Borromean windows of ABCD and its parts, in barrier-ringed wells

Particles move in the three-dimensional continuum at zero total momentum, with H = Σkᵢpᵢ² + gΣxᵢⱼ v(rᵢⱼ), p = −i∇ and v(r) = −exp(−r²) + 0.3 exp(−(r/1.5)²). Here k = ħ²/2m is 1/3 for A, 1 for B, 1/3 for C and 1/10 for D, and x is 1 for AB, 0.42 for AC, 0.28 for AD, 0.5 for BC, 0.82 for BD and 0.26 for CD. For ABC, ABD, ACD, BCD and ABCD, numbered as written, bound the critical g above which H has negative spectrum. Which can be bound while none of their parts is?

Bounds are rounded outwards (lower ones down, upper ones up), which can only narrow a proved window. The table's ratios come from the printed bounds, and are also rounded outwards.

Counting nodes at zero energy shows that p² + gv first binds at g₀ ∈ [6.4118, 6.4119]. So a pair binds at g₀(kᵢ + kⱼ)/x, which is in [8.549, 8.550] for AB, [10.177, 10.178] for AC, [9.923, 9.924] for AD, [17.098, 17.099] for BC, [8.601, 8.602] for BD and [10.686, 10.687] for CD.
If the kinetic energy T is at least Σaᵢⱼpᵢⱼ², with each pᵢⱼ conjugate to rᵢⱼ, then H ≥ 0 for g ≤ g₀ min(a/x). The naive shares (kᵢ + kⱼ)/(number of bodies − 1) drop each pair's overall motion, and Hall and Post's (kᵢ + kⱼ)(mᵢ + mⱼ)/Σm do not. Better still, take a simplex with squared edges Dᵢⱼ, put (Dⱼₗ − Dᵢₗ)/2Dᵢⱼ of each spectator's pₗ into pᵢⱼ, match T whenever pᵢ = −pⱼ and the rest vanish, and tune D until a is nearly proportional to x. Shares and their equations are exact rationals, used unrounded, and decimals of a/x are rounded down. In the other direction, a trial state has negative energy above g = ⟨T⟩/⟨−Σxv⟩.

ABC. For AB, AC and BC, the naive a/x = (2/3, 0.7936, 4/3) gives 4.274, and Hall and Post's (16/21, 1.360, 32/21) gives 4.885. Edges D₁₂ = 28, D₁₃ = 24 and D₂₃ = 36 give p₁₂ = (p₁ − p₂)/2 + (3/14)p₃, p₁₃ = (p₁ − p₃)/2 + (1/6)p₂ and p₂₃ = (p₂ − p₃)/2 − (1/18)p₁. Matching needs
a₁₂ + (1/9) a₁₃ + (25/81) a₂₃ ≈ 1.333
(4/49) a₁₂ + a₁₃ + (16/81) a₂₃ ≈ 0.6667
(25/49) a₁₂ + (4/9) a₁₃ + a₂₃ ≈ 1.333
so T ≈ 1.108 p₁₂² + 0.4654 p₁₃² + 0.5609 p₂₃². Now a/x ≥ (1.108, 1.108, 1.121), and nothing binds up to 7.104.

ABD. For AB, AD and BD, the naive a/x = (2/3, 0.7738, 0.6707) gives 4.274, and Hall and Post's (8/21, 1.437, 1.054) gives only 2.442. Edges D₁₂ = 78, D₁₃ = 49 and D₂₃ = 68 give p₁₂ = (p₁ − p₂)/2 + (19/156)p₃, p₁₃ = (p₁ − p₃)/2 − (5/49)p₂ and p₂₃ = (p₂ − p₃)/2 − (29/136)p₁. Matching needs
a₁₂ + 0.3625 a₁₃ + 0.5087 a₂₃ ≈ 1.333
0.1430 a₁₂ + a₁₃ + 0.0822 a₂₃ ≈ 0.4333
0.3866 a₁₂ + 0.1584 a₁₃ + a₂₃ ≈ 1.1
so T ≈ 0.8759 p₁₂² + 0.2487 p₁₃² + 0.7220 p₂₃². Now a/x ≥ (0.8759, 0.8881, 0.8804), and nothing binds up to 5.616.

ACD. For AC, AD and CD, the naive a/x = (0.7936, 0.7738, 5/6) gives 4.961, and Hall and Post's (25/42, 1.257, 65/48) gives only 3.816. Edges D₁₂ = 53, D₁₃ = 41 and D₂₃ = 43 give p₁₂ = (p₁ − p₂)/2 + (1/53)p₃, p₁₃ = (p₁ − p₃)/2 − (5/41)p₂ and p₂₃ = (p₂ − p₃)/2 − (6/43)p₁. Matching needs
a₁₂ + 0.3868 a₁₃ + 0.4090 a₂₃ ≈ 0.6667
0.2315 a₁₂ + a₁₃ + 0.1299 a₂₃ ≈ 0.4333
0.2692 a₁₂ + 0.1429 a₁₃ + a₂₃ ≈ 0.4333
so T ≈ 0.4408 p₁₂² + 0.2959 p₁₃² + 0.2724 p₂₃². Now a/x ≥ (1.049, 1.056, 1.047), and nothing binds up to 6.713.

BCD. For BC, BD and CD, the naive a/x = (4/3, 0.6707, 5/6) gives 4.300, and Hall and Post's (16/21, 1.054, 65/42) gives 4.885. Edges D₁₂ = 54, D₁₃ = 37 and D₂₃ = 31 give p₁₂ = (p₁ − p₂)/2 − (1/18)p₃, p₁₃ = (p₁ − p₃)/2 − (23/74)p₂ and p₂₃ = (p₂ − p₃)/2 − (17/62)p₁. Matching needs
a₁₂ + 0.6574 a₁₃ + 0.5994 a₂₃ ≈ 1.333
(25/81) a₁₂ + a₁₃ + 0.0510 a₂₃ ≈ 1.1
(16/81) a₁₂ + 0.0358 a₁₃ + a₂₃ ≈ 0.4333
so T ≈ 0.5595 p₁₂² + 0.9125 p₁₃² + 0.2901 p₂₃². Now a/x ≥ (1.119, 1.112, 1.115), and nothing binds up to 7.129.

ABCD. For AB, AC, AD, BC, BD and CD, the naive a/x = (4/9, 0.5291, 0.5158, 8/9, 0.4471, 5/9) gives 2.849, and Hall and Post's (0.3137, 0.5602, 1.183, 0.6274, 0.8680, 1.274) gives only 2.011. Edges D₁₂ = 143, D₁₃ = 126, D₁₄ = 85, D₂₃ = 174, D₂₄ = 125 and D₃₄ = 103 give p₁₂ = (p₁ − p₂)/2 + (24/143)p₃ + (20/143)p₄, p₁₃ = (p₁ − p₃)/2 + (31/252)p₂ + (1/14)p₄, p₁₄ = (p₁ − p₄)/2 − (9/85)p₂ − (23/170)p₃, p₂₃ = (p₂ − p₃)/2 − (17/348)p₁ − (11/174)p₄, p₂₄ = (p₂ − p₄)/2 − (29/125)p₁ − (71/250)p₃ and p₃₄ = (p₃ − p₄)/2 − (41/206)p₁ − (49/206)p₂. Matching needs
a₁₂ + 0.1421 a₁₃ + 0.3671 a₁₄ + 0.3012 a₂₃ + 0.5358 a₂₄ + 0.0015 a₃₄ ≈ 1.333
0.1103 a₁₂ + a₁₃ + 0.4036 a₁₄ + 0.2035 a₂₃ + 0.0027 a₂₄ + 0.4886 a₃₄ ≈ 0.6667
0.1297 a₁₂ + (9/49) a₁₃ + a₁₄ + 0.00021 a₂₃ + 0.0718 a₂₄ + 0.0906 a₃₄ ≈ 0.4333
0.4460 a₁₂ + 0.3881 a₁₃ + 0.00087 a₁₄ + a₂₃ + 0.6147 a₂₄ + 0.5444 a₃₄ ≈ 1.333
0.4094 a₁₂ + 0.0027 a₁₃ + 0.1553 a₁₄ + 0.3172 a₂₃ + a₂₄ + 0.0687 a₃₄ ≈ 1.1
0.00078 a₁₂ + (16/49) a₁₃ + 0.1330 a₁₄ + 0.1908 a₂₃ + 0.0467 a₂₄ + a₃₄ ≈ 0.4333
so T ≈ 0.7629 p₁₂² + 0.3207 p₁₃² + 0.2129 p₁₄² + 0.3795 p₂₃² + 0.6197 p₂₄² + 0.1984 p₃₄². Now a/x ≥ (0.7629, 0.7635, 0.7604, 0.7589, 0.7557, 0.7630), and nothing binds up to 4.845.

Sums of correlated Gaussians (their number and time in brackets) give upper bounds. The last column is the critical g relative to the g at which one of the cluster's pairs first binds, so it is at most 1.
cluster | critical g ≥ | ≤, small basis | ≤, large basis | ratio
ABC | 7.104 | 8.122 (8, 0.1 s) | 8.085 (32, 0.6 s) | [0.830, 0.946]
ABD | 5.616 | 6.496 (8, 0.09 s) | 6.479 (32, 0.8 s) | [0.656, 0.758]
ACD | 6.713 | 7.768 (8, 0.1 s) | 7.742 (32, 0.8 s) | [0.676, 0.781]
BCD | 7.129 | 8.170 (8, 0.1 s) | 8.137 (32, 0.6 s) | [0.828, 0.947]
ABCD | 4.845 | 5.823 (10, 0.1 s) | 5.795 (48, 2.7 s) | [0.566, 0.678]
ABC is bound with no bound part for 8.085 < g ≤ 8.549. ABD is bound with no bound part for 6.479 < g ≤ 8.549. ACD is bound with no bound part for 7.742 < g ≤ 9.923. BCD is bound with no bound part for 8.137 < g ≤ 8.601. ABCD has negative spectrum before any pair does, but ABD is only excluded up to 5.616, so which of them binds first is undecided.